Using the spin of an open shell in a 2-RDM bound: 5 electrons in 5 orbitals of the radical cation of methyl vinyl ketone

C₄H₆O⁺, the radical cation of methyl vinyl ketone (SMILES C=CC(C)=O, with its heavy atoms numbered from the left). Bond lengths in Å: C2–C3 1.54; C3–O 1.18. We keep 5 electrons in 5 atom-centred combinations of ROHF/6-31G* orbitals of the doublet, and freeze the other 32. They are 1 = sp(C2→C3), 2 = sp(C3→C2), 3 = p(C3), 4 = p(O), 5 = p′(O).

H = Σ h_pq E_pq + ½ Σ (pq|rs)(E_pq E_rs − δ_qr E_ps), where E_pq = a_p†a_q + b_p†b_q, and a and b annihilate up and down electrons. Our bounds are for this finite model, defined by these rounded integrals, with h_pq = h_qp, (pq|rs) = (qp|rs) = (rs|pq) and all others zero. All energies are in millihartree.
h11 = −1905, h22 = −2486, h33 = −2275, h44 = −2896, h55 = −2850, h12 = −459, h13 = 4, h14 = −1, h15 = 14, h23 = 3, h24 = 5, h25 = 164, h34 = −174, h35 = −6, h45 = 2
(11|11) = 800, (11|22) = 500, (11|33) = 375, (11|44) = 246, (11|55) = 252, (22|22) = 831, (22|33) = 620, (22|44) = 367, (22|55) = 372, (33|33) = 625, (33|44) = 382, (33|55) = 374, (44|44) = 838, (44|55) = 724, (55|55) = 773
(12|12) = 15, (13|13) = 2, (15|15) = 1, (23|23) = 64, (24|24) = 1, (25|25) = 3, (34|34) = 6, (35|35) = 2, (45|45) = 40
(11|12) = 16, (11|13) = −1, (11|15) = −4, (11|23) = −1, (11|24) = 1, (11|25) = 6, (11|34) = −7, (11|35) = −1, (11|45) = 1, (22|12) = 18, (22|13) = −1, (22|23) = 1, (22|24) = 1, (22|25) = 11, (22|34) = −8, (22|35) = 2, (33|12) = −3, (33|23) = 1, (33|25) = 2, (33|34) = −1, (33|35) = 2, (44|12) = −2, (44|13) = −1, (44|14) = −1, (44|15) = −11, (44|24) = −1, (44|25) = 4, (44|34) = −7, (44|35) = 3, (44|45) = −2, (55|12) = −2, (55|13) = −1, (55|14) = −1, (55|15) = −11, (55|25) = 5, (55|34) = −7, (55|35) = 4, (55|45) = −2
(12|25) = 1, (13|23) = −2, (14|23) = 1, (14|45) = −1, (23|24) = −5, (23|25) = 1, (23|35) = −3, (23|45) = −3, (25|34) = −2, (35|45) = −1

How cheaply can we narrow the window on the energy E of the lowest doublet, and how much comes from its spin alone? The variational 2-RDM (two-electron reduced density matrix) lower bound, or bootstrap, is a semidefinite program. Its unknowns are the one- and two-body moments (expectation values), and it minimizes ⟨H⟩ under conditions that the true state meets. The moments that it finds, the minimizer, need not be those of any state. They can be taken real, and averaged over spin rotations. For an open shell, averaging over rotations makes the program smaller but the bound weaker. We start with the sum rules ⟨N⟩ = 5, ⟨E_pq N⟩ = 5⟨E_pq⟩ and ⟨S²⟩ = ¾, and with ⟨O†O⟩ ≥ 0 for every O that removes two electrons (the P condition), adds two (Q) or moves one (G). Our plan from the start is to take the state with Sz = S in place of the average over rotations. In the first step we compare that with some cheap conditions, and then we set a target for the gap. At each later step we try further conditions, going on to larger ones, up to a limit, if none gains much. We shortlist them by their results, and from that list keep the cheapest that meets the target, or else the cheapest that gains at least nine tenths as much as the best.

For orbital 1, say, α1 = a1†a1, β1 = b1†b1, α1′ = 1 − α1, n1 = E11, q1 = n1 − 1, and S1 is its spin. A configuration lists the number of electrons in each orbital. The upper bound comes from a trial state, here the lowest doublet eigenvector, at −9472.183. Its main configurations, with their weights rounded down, are 11021 30.0%, 11111 20.0%, 02021 15.6%, 02111 9.3%, 20021 7.0%, 20111 5.0%. Numbers are computed in floating point unless they are called proved. Proved bounds are rounded outwards. Unproved energies and gains can be off by 1 in their last digit, as we round them so that they add up. Working uses the printed numbers, an expectation value given without working uses the unrounded moments, and a 0 may be a small number rounded.

Step 1. P, Q and G give −9481.417, which leaves a gap of 9.234. We show a few of the moments, rounded, in units of 10⁻⁴. We mostly pick ones that differ a lot from the trial state's, or that a test below depends on.
moment | meaning | trial state | minimizer
q2q4 | excess electrons in sp(C3→C2) times excess electrons in p(O) | 809 | 961
S1·S2 | spin correlation of sp(C2→C3) and sp(C3→C2) | −3738 | −3871
S2·S3 | spin correlation of sp(C3→C2) and p(C3) | 75 | 160
S2·S5 | spin correlation of sp(C3→C2) and p′(O) | −610 | −701
S4·S5 | spin correlation of p(O) and p′(O) | 215 | 323
E52 | an electron from sp(C3→C2) to p′(O) | −3231 | −3335
E32² | a pair from sp(C3→C2) to p(C3) | −165 | −392
Against the trial state, the minimizer changes the terms of H that move no electrons by −12.68. Among the others, it saves most on moving an electron from sp(C3→C2) to p′(O) (−3.79), then a pair from sp(C3→C2) to p(C3) (−1.46).

To find the numbered tests, we scan thousands of simple inequalities and equations at the minimizer, and pick a few that it breaks, favouring short ones with a large estimated gain.

(1) X = α1 + α2 + α5 − 1 takes integer values, so X(X − 1) ≥ 0.
⟨½X(X − 1)⟩ = ⟨1 − α1 − α2 − α5 + α1α2 + α1α5 + α2α5⟩ = 10000 − 4149 − 5450 − 5395 + 112 + 2349 + 2524 = −9, which is impossible. The trial state gives 3.4.

Erdahl's T2 condition is ⟨O†O + OO†⟩ ≥ 0 for any sum O of products of a creator followed by two annihilators. The three-body terms cancel.
(2) This tests the amplitude for moving a pair from sp(C3→C2) to p(C3) with the T2 operators u = a2†a3a4, v = b2†b3a4 and w = b3†b2a4, writing (u,v) for ⟨u†v + vu†⟩.
(u,u) = ⟨α2′α3α4 + α2α3′α4′⟩ = ⟨α2 − α2α3 − α2α4 + α3α4⟩ = 5450 − 1200 − 4255 + 11 = 6
(v,v) = ⟨β2′β3α4 + β2β3′α4′⟩ = ⟨β2 − β2β3 − β2α4 + β3α4⟩ = 5450 − 1200 − 4358 + 2101 = 1993
(w,w) = ⟨β2β3′α4 + β2′β3α4′⟩ = ⟨β3 − β2β3 + β2α4 − β3α4⟩ = 2324 − 1200 + 4358 − 2101 = 3381
(u,v) = ⟨a2†b3†b2a3⟩ = −107
(u,w) = ⟨a3†b3†b2a2⟩ = −196
(v,w) = 0
For O = 18u + v + w, (O,O) = 324(6) + 1993 + 3381 + 36(−107) + 36(−196) + 2(0) = −3590, which is impossible. The trial state gives 4942. Mixing in 3590/8532 ≈ 42% of the trial state would repair it, so alone it can close at most that much of the gap.

T1 is like T2, but for products of three annihilators. Braces limit O to some orbitals. Three sets in braces give the orbitals for each of O's three factors. Doublet or quartet limits O to that spin. We can ask that a few orbitals have a positive reduced density matrix, with only the electron numbers and spins that the other orbitals can complete. Its higher moments are new unknowns, shared with any other condition on those orbitals.
A condition's cost is its number of Lagrange multipliers: one for an equation or inequality, and r(r + 1)/2 for each spin block with r rows, which makes 1000 for P, Q and G. Its least eigenvalue is that of its matrix at the current minimizer, in the moments' units, with a row for each distinct product of operators. Its gain is the rise in the bound when we add it and solve again. A density matrix has a row for each allowed state. Higher moments are chosen to make the least eigenvalue as large as possible, even where kept conditions share them.
Instead of averaging over rotations, we can take the member |ψ⟩ of the multiplet with Sz = S. Its up and down moments are then separate unknowns, the sum rules say that N↑ − 3, N↓ − 2 and S₊ = Σ a_p†b_p annihilate it, and each block has one change in Sz instead of one spin.
To search for good orbitals for a type of condition, we estimate the gains of many choices, solve with up to three of the most promising, and list the best. Other candidates may just take the orbitals of a numbered test. In all we solve with 13 conditions, and list 7.
condition | cost | least eigenvalue | gain
(2) alone | 1 | – | 0.218
(1) for every choice of orbitals | 10 | – | 0.109
density matrix of {1,2,5} | 103 | −3.5 | 2.355
quartet T2 on {1,2,3,4,5}†{1,5}{2,5} | 120 | −40 | 1.480
density matrices of {1,2,5} and {2,3,4} | 206 | −3.5 | 3.221
T1 on {1,2,3,5} | 220 | −47 | 2.527
P, Q and G for Sz = S | 2795 | – | 6.495
Taking Sz = S gains most in this table, but we put a low cap on the others' cost. Adding all of T1 instead would gain 6.036 at a cost of 875. As planned, we take Sz = S from now on, and the gap falls to 2.739. We set a target of 0.2.

Step 2.
moment | meaning | trial state | minimizer
α4 − β4 | spin density of p(O) | 333 | 402
α5 − β5 | spin density of p′(O) | 8740 | 8678
S2·S3 | spin correlation of sp(C3→C2) and p(C3) | 75 | 152
S2·S4 | spin correlation of sp(C3→C2) and p(O) | −79 | −148
E32² | a pair from sp(C3→C2) to p(C3) | −165 | −226

The negative eigenvalues of the whole T1 matrix, over spin orbitals, add up to −405 in those units, with most weight on products of the orbitals 123 (13%), 445 (7%), 234 (7%) and 345 (6%). Those of T2 add up to −1905, led by 3†34 (4%), 3†45 (4%), 4†12 (4%) and 5†12 (3%).

(3) In a doublet, the spins of sp(C3→C2) and p′(O) are correlated equally along every axis, since 3 S2z S5z − S2·S5 has spin 2, which can't couple ½ to ½.
⟨3 S2z S5z − S2·S5⟩ = ⟨½ α2α5 − ½ β2α5 − ½ α2β5 + a2†b5†b2a5 + ½ β2β5⟩ = ½(5099) − ½(5457) − ½(556) + 439 + ½(19) = −8.5, which is impossible.

Spin-resolved P, Q and G count only the part of O|ψ⟩ whose spin equals its Sz = M ≥ 0. With O′ = [S₊, O] and O″ = [S₊, O′], its squared norm is ⟨O†O⟩ − ⟨O′†O′⟩/(2M + 2) + ⟨O″†O″⟩/(2(2M + 2)(2M + 3)). The quadrupole sum rules say that all two-body operators of spin 2 have zero expectation in a doublet.
We solve with 13 conditions, and list 10.
condition | cost | least eigenvalue | gain
quadrupole sum rules | 55 | – | 0.221
T1 on {3,4,5} | 92 | −13 | 0.160
T2 on {1,2}†{3,4}{3,4} | 116 | −18 | 0.069
T2 on {1,2} | 116 | 0.11 | 0.000
density matrices of all pairs | 260 | – | 0.044
spin-resolved Q | 380 | −3.6 | 0.055
spin-resolved P | 380 | −4.8 | 0.072
T1 on {3,4}{4,5}{2,3,5} | 400 | −30 | 0.597
density matrices of {1,2,3}, {1,2,5} and {3,4,5} | 615 | – | 1.460
spin-resolved G | 1600 | −12 | 0.316
We keep the density matrices of {1,2,3}, {1,2,5} and {3,4,5}, and the gap falls to 1.279.

Step 3.
moment | meaning | trial state | minimizer
α1 − β1 | spin density of sp(C2→C3) | 1425 | 1478
α2 − β2 | spin density of sp(C3→C2) | −192 | −239
S2·S3 | spin correlation of sp(C3→C2) and p(C3) | 75 | 111
S2·S5 | spin correlation of sp(C3→C2) and p′(O) | −610 | −663
E52 | an electron from sp(C3→C2) to p′(O) | −3231 | −3245

The negative eigenvalues of T1 add up to −246, led by 123 (14%), 445 (12%), 234 (10%) and 345 (6%). Those of T2 add up to −1072, led by 3†45 (7%), 3†34 (5%), 4†12 (4%) and 2†34 (4%).

(4) In a doublet, the spins of sp(C2→C3) and p(O) are correlated equally along every axis, since S1·S4 − 3 S1z S4z has spin 2, which can't couple ½ to ½.
⟨S1·S4 − 3 S1z S4z⟩ = ⟨−½ α1α4 + ½ β1α4 + ½ α1β4 − a1†b4†b1a4 − ½ β1β4⟩ = −½(3851) + ½(2710) + ½(3594) − (−63) − ½(2625) = −23, which is impossible.

(5) This tests the amplitude for moving two electrons from sp(C3→C2) and p(C3) to p(O) and p′(O) with the T2 operators u = a2†a3a4, v = b5†a3b3, w = b2†b3a4 and x = b1†a4b4.
(u,u) = ⟨α2′α3α4 + α2α3′α4′⟩ = ⟨α2 − α2α3 − α2α4 + α3α4⟩ = 14
(v,v) = ⟨α3β3β5′ + α3′β3′β5⟩ = ⟨β5 + α3β3 − α3β5 − β3β5⟩ = 477
(w,w) = ⟨β2′β3α4 + β2β3′α4′⟩ = ⟨β2 − β2β3 − β2α4 + β3α4⟩ = 1949
(x,x) = ⟨β1′α4β4 + β1α4′β4′⟩ = ⟨β1 − β1α4 − β1β4 + α4β4⟩ = 3731
(u,v) = ⟨a4†b5†b3a2⟩ = 4
(u,w) = ⟨a2†b3†b2a3⟩ = −67
(u,x) = ⟨−a2†b4†b1a3⟩ = −42
(v,w) = ⟨a4†b5†b2a3⟩ = −728
(v,x) = 0
(w,x) = ⟨b2†b4†b3b1⟩ = 1764
For O = 3u + 3v + 2w − x, (O,O) = 9(14) + 9(477) + 4(1949) + 3731 + 18(4) + 12(−67) − 6(−42) + 12(−728) − 6(0) − 4(1764) = −326, which is impossible. The trial state gives 344. So alone it can close at most 326/670 ≈ 49% of the gap.

A triangle inequality says that the probabilities of an occupation pattern on three spin orbitals and of its opposite have a nonnegative sum.
We solve with 18 conditions, and list 12. From a long list like this one we also drop some at random, but never the best of all.
condition | cost | least eigenvalue | gain
(5) alone | 1 | – | 0.045
(5) with any coefficients | 10 | −15 | 0.056
quadrupole sum rules | 55 | – | 0.114
T2 on {1,2,5}†{3}{3,4} | 168 | −22 | 0.139
density matrices of all pairs | 260 | – | 0.000
spin-resolved P | 380 | −3.6 | 0.012
spin-resolved Q | 380 | −3.7 | 0.013
T1 on {3,4}{4,5}{2,3,5} | 400 | −29 | 0.317
all triangle inequalities | 480 | 1.7 | 0.000
T1 on {2,4}{2,3,5}{3,4,5} | 526 | −29 | 0.350
density matrices of {1,2,4}, {1,3,4} and {2,3,4} | 615 | – | 0.223
spin-resolved G | 1600 | −8.4 | 0.156
We keep T1 on {3,4}{4,5}{2,3,5}, and the gap falls to 0.962.

Step 4.
moment | meaning | trial state | minimizer
α1 − β1 | spin density of sp(C2→C3) | 1425 | 1489
α2 − β2 | spin density of sp(C3→C2) | −192 | −247
S1·S5 | spin correlation of sp(C2→C3) and p′(O) | 525 | 561
S2·S5 | spin correlation of sp(C3→C2) and p′(O) | −610 | −668
E52 | an electron from sp(C3→C2) to p′(O) | −3231 | −3251
Against the trial state, the minimizer changes the terms of H that move no electrons by −1.68. Among the others, it saves most on moving an electron from sp(C3→C2) to p′(O) (−0.75), then a pair from sp(C3→C2) to p(C3) (−0.26).

The negative eigenvalues of T1 add up to −161, led by 123 (12%), 234 (9%), 124 (7%) and 344 (6%). Those of T2 add up to −740, led by 4†12 (4%), 3†34 (4%), 2†34 (4%) and 2†23 (3%).

(6) In a doublet, the spins of sp(C3→C2) and p(C3) are correlated equally along every axis, since S2·S3 − 3 S2z S3z has spin 2, which can't couple ½ to ½.
⟨S2·S3 − 3 S2z S3z⟩ = ⟨−½ α2α3 + ½ β2α3 + ½ α2β3 − a2†b3†b2a3 − ½ β2β3⟩ = −½(1103) + ½(1034) + ½(1187) − (−54) − ½(1282) = −28, which is impossible.

We solve with 13 conditions, and list 10.
condition | cost | least eigenvalue | gain
quadrupole sum rules | 55 | – | 0.128
T1 on {1,2,3} | 92 | 0.99 | 0.000
T2 on {1,2} | 116 | 3.5 | 0.000
T2 on {1,2,5}†{3,4}{3,4} | 252 | −5.3 | 0.029
density matrices of all pairs | 260 | – | 0.000
spin-resolved P | 380 | −3.2 | 0.008
spin-resolved Q | 380 | −3.9 | 0.017
T1 on {2,4}{2,3,5}{3,4,5} | 526 | −3.9 | 0.040
T1 on {2,5}{3,4}{1,2,5} | 548 | −19 | 0.322
spin-resolved G | 1600 | −11 | 0.161
The last addition has cut the gain of T1 on {2,4}{2,3,5}{3,4,5} from 0.350 to 0.040. We keep T1 on {2,5}{3,4}{1,2,5}, and the gap falls to 0.640.

Step 5.
moment | meaning | trial state | minimizer
α1 − β1 | spin density of sp(C2→C3) | 1425 | 1447
α5 − β5 | spin density of p′(O) | 8740 | 8722
S2·S3 | spin correlation of sp(C3→C2) and p(C3) | 75 | 86
S2·S5 | spin correlation of sp(C3→C2) and p′(O) | −610 | −628
E52 | an electron from sp(C3→C2) to p′(O) | −3231 | −3241

The negative eigenvalues of T1 add up to −81, led by 344 (10%), 134 (8%), 125 (8%) and 234 (7%). Those of T2 add up to −383, led by 2†34 (5%), 1†34 (4%), 3†34 (4%) and 4†12 (4%).

We solve with 21 conditions, and list 12.
condition | cost | least eigenvalue | gain
quadrupole sum rules | 55 | – | 0.049
T2 on {1,2} | 116 | 3.4 | 0.000
density matrix of {2,3,4} | 205 | – | 0.100
spin-resolved P | 380 | −1.7 | 0.002
spin-resolved Q | 380 | −0.65 | 0.007
all triangle inequalities | 480 | 1.4 | 0.000
T1 on {1,2,4}{1,2,4}{2,3,4} | 482 | −4.3 | 0.045
density matrices of {1,2,4}, {1,3,4}, {1,3,5} and {2,3,4} | 820 | – | 0.150
T2 on {1,2,3,4,5}†{4}{2,3,4} | 1370 | −2.0 | 0.011
spin-resolved G | 1600 | −5.1 | 0.093
all of T1 | 2660 | −9.8 | 0.317
T2 on {1,2,3,4,5}†{3,4}{1,3,4} | 3320 | −4.5 | 0.030
We keep all of T1, and the gap falls to 0.323.

Step 6. The unit is now 10⁻⁵.
moment | meaning | trial state | minimizer
α1 − β1 | spin density of sp(C2→C3) | 14252 | 14470
α5 − β5 | spin density of p′(O) | 87400 | 87243
S1·S5 | spin correlation of sp(C2→C3) and p′(O) | 5247 | 5325
S2·S5 | spin correlation of sp(C3→C2) and p′(O) | −6102 | −6235
E52 | an electron from sp(C3→C2) to p′(O) | −32309 | −32407

The whole T1 matrix has hardly any negative part. The negative eigenvalues of T2 add up to −391, led by 3†34 (8%), 3†45 (6%), 5†12 (5%) and 2†23 (4%).

(7) In a doublet, the spins of p(C3) and p′(O) are correlated equally along every axis, since S3·S5 − 3 S3z S5z has spin 2, which can't couple ½ to ½.
⟨S3·S5 − 3 S3z S5z⟩ = ⟨−½ α3α5 + ½ β3α5 + ½ α3β5 − a3†b5†b3a5 − ½ β3β5⟩ = −½(20692) + ½(23817) + ½(3855) − 1548 − ½(3919) = −17.5, which is impossible.

T2′ extends T2 by letting each of its two squares add its own single annihilators, on any of the same orbitals, to O.
We solve with 14 conditions, and list 10.
condition | cost | least eigenvalue | gain
quadrupole sum rules | 55 | – | 0.027
density matrix of {1,3,4} | 205 | – | 0.003
spin-resolved P | 380 | −1.1 | 0.000
spin-resolved Q | 380 | −0.96 | 0.002
T1 on {1,2,3,4} | 620 | 0.93 | 0.000
density matrices of {1,2,4}, {1,3,4}, {1,3,5} and {1,4,5} | 820 | – | 0.077
spin-resolved G | 1600 | −11 | 0.028
T2′ on {1,2,3} | 1896 | 4.7 | 0.000
T2′ on {2,3,5}†{2,3,4,5}{2,3,4,5} | 5892 | −11 | 0.063
T2 on {1,2,3,5}†{1,2,3,4,5}{1,2,3,4,5} | 21380 | −31 | 0.127
We keep T2 on {1,2,3,5}†{1,2,3,4,5}{1,2,3,4,5}, and the gap falls to 0.196.

That meets the target. All three spin-resolved conditions and the quadrupole sum rules, in place of our additions, would leave 2.163. Leaving out each addition in turn would lose 0.043, 0.000, 0.000, 0.069 and 0.127. So T1 on {2,5}{3,4}{1,2,5}, the costliest that the target can spare, could now be dropped, which would save 548 and leave a gap of 0.196. For comparison, P, Q and G for Sz = S would leave 0.428 with all of T1 at a cost of 2660, or 0.016 with all of T2′ at a cost of 36960.

For the conditions that we kept, the Lagrange multipliers write H as a constant plus terms with nonnegative expectation values (a sum-of-squares certificate, too long to print). Rounding them and the trial state, checking in exact arithmetic and rounding the result outwards proves −9472.380 ≤ E ≤ −9472.182.
Evaluating the certificate in the trial state shows where the remaining gap is, rounded so as to add up: 0.002 in P, 0.002 in Q, 0.071 in G, 0.049 in the density matrices of {1,2,3}, {1,2,5} and {3,4,5}, 0.018 in all of T1 and 0.054 in T2 on {1,2,3,5}†{1,2,3,4,5}{1,2,3,4,5}. The other conditions have under 0.001 each.